Gap of a frustration-free condensate with 3 modes

N bosons with annihilators a, b, c have the Hamiltonian H/N, where H = B₁†B₁ + B₂†B₂ + B₃†B₃ + B₄†B₄ and
B₁ = a² − b²
B₂ = a² − bc
B₃ = b² − c²
B₄ = bc − c²
Bound the least nonzero level Δ as N → ∞.

All bounds are rounded outwards (lower ones down, upper ones up). The percentage width comes from the printed bounds.

H is a sum of positive terms hᵢⱼ, one for each pair of particles. On monomials in the creation operators it acts by differentiation, and is an integer matrix. Two particles: H = [[4,−2,−1,0], [−2,4,0,−2], [−2,0,2,−2], [0,−2,−1,4]] on a²,b²,bc,c²; and H = 0 on any other pair. So a pair term has norm at most 7.237.

Upper bounds. A condensate φ on which every B vanishes has zero energy. Move one boson to an eigenvector of the weighted sum of ∇B∇Bᵀ/|φ|². That state is an eigenstate of H/N up to an error of order 1/√N, so each nonzero eigenvalue x is at least Δ. For example, by amplitudes a:b:c,
1:1:1 has [[8,−6,−2], [−6,10,−4], [−2,−4,6]]/3, x(3x² − 24x + 44) = 0, so Δ ≤ (12 − 2√3)/3 ≤ 2.8453.

Lower bounds. H² sums products of pair terms that coincide (≥ 0), share one particle (T) or are disjoint (R ≥ 0). If T + tR ≥ κH for n particles and some fixed t, averaging over the n-subsets of N particles gives T + tR(n − 3)/(N − 3) ≥ κH(N − 2)/(n − 2). For large N the left side is at most H², so Δ ≥ κ/(n − 2). For n = 3, κ is the least generalized eigenvalue away from the zero mode. On the classes of connected states on which H acts:
a³,ab²,abc,ac²: H = [[12,−2,−1,0], [−6,4,0,−2], [−6,0,2,−2], [0,−2,−1,4]], T = [[96,−16,−8,0], [−48,8,4,0], [−48,8,4,0], [0,0,0,0]], κ²(κ − 8) = 0, κ = 0
a²b,a²c,b³,b²c,bc²,c³: H = [[4,0,−6,−2,0,0], [0,4,0,−2,−2,0], [−2,0,12,0,−2,0], [−2,−2,0,8,−2,−6], [0,−2,−6,−2,8,−6], [0,0,0,−2,−2,12]], T = [[10,4,−48,−12,10,12], [4,2,12,−4,−8,6], [−16,4,96,0,−24,12], [−12,−4,0,48,−12,−60], [10,−8,−72,−12,58,−72], [4,2,12,−20,−24,102]], 7κ⁵ − 164κ⁴ + 1248κ³ − 2912κ² − 2352κ + 7936 = 0, κ = −1.489
That proves nothing.
For n = 4, t = 1, κ is the least generalized eigenvalue away from the zero mode. On the classes of connected states on which H acts:
the 9 states connected to a⁴: κ = 2.282
a³b,a³c,ab³,ab²c,abc²,ac³: H = [[12,0,−6,−2,0,0], [0,12,0,−2,−2,0], [−6,0,12,0,−2,0], [−6,−6,0,8,−2,−6], [0,−6,−6,−2,8,−6], [0,0,0,−2,−2,12]], T + R = [[126,12,−96,−28,10,12], [12,102,12,−20,−24,6], [−96,12,120,8,−24,12], [−84,−60,24,64,−4,−60], [30,−72,−72,−4,66,−72], [12,6,12,−20,−24,102]], (κ − 8)(7κ⁴ − 220κ³ + 2392κ² − 10384κ + 14848) = 0, κ = 2.886
So Δ ≥ 1.14.

Lower bounds on Δ as n grows. Knabe's version uses only the n-particle gap ε and the pair term's norm, and the other columns are κ/(n − 2):
n | largest matrix | gap ε of H ≥ | Knabe (ε − 7.237)/(n − 2) | t = 0 | t = 1 | t = 100 | seconds
3 | 6 | 2.804 | none | fails (≈ −1.5) | fails (≈ −1.5) | fails (≈ −1.5) | 0.01
4 | 9 | 6.013 | none | fails (≈ −0.31) | 1.14 | 1.44 | 0.02
5 | 12 | 9.961 | 0.908 | 1.09 | 1.94 | 2.796 | 0.03
7 | 20 | 16 | 1.7526 | 1.56 | 2.37 | 2.8380 | 0.03
10 | 36 | 24.81 | 2.19 | 1.79 | 2.59 | 2.8419 | 0.04
15 | 72 | 39.13 | 2.45 | 1.80 | 2.70 | 2.8433 | 0.06
25 | 182 | 67.63 | 2.62 | 1.80 | 2.766 | 2.8442 | 0.2

So 2.8442 ≤ Δ ≤ 2.8453, a width of 0.039% of the upper bound. A worst state (uncertified) at n = 25, t = 100 has mean composition 33:32:35%, against 33:33:33% (100% in all before rounding) for the best condensate above.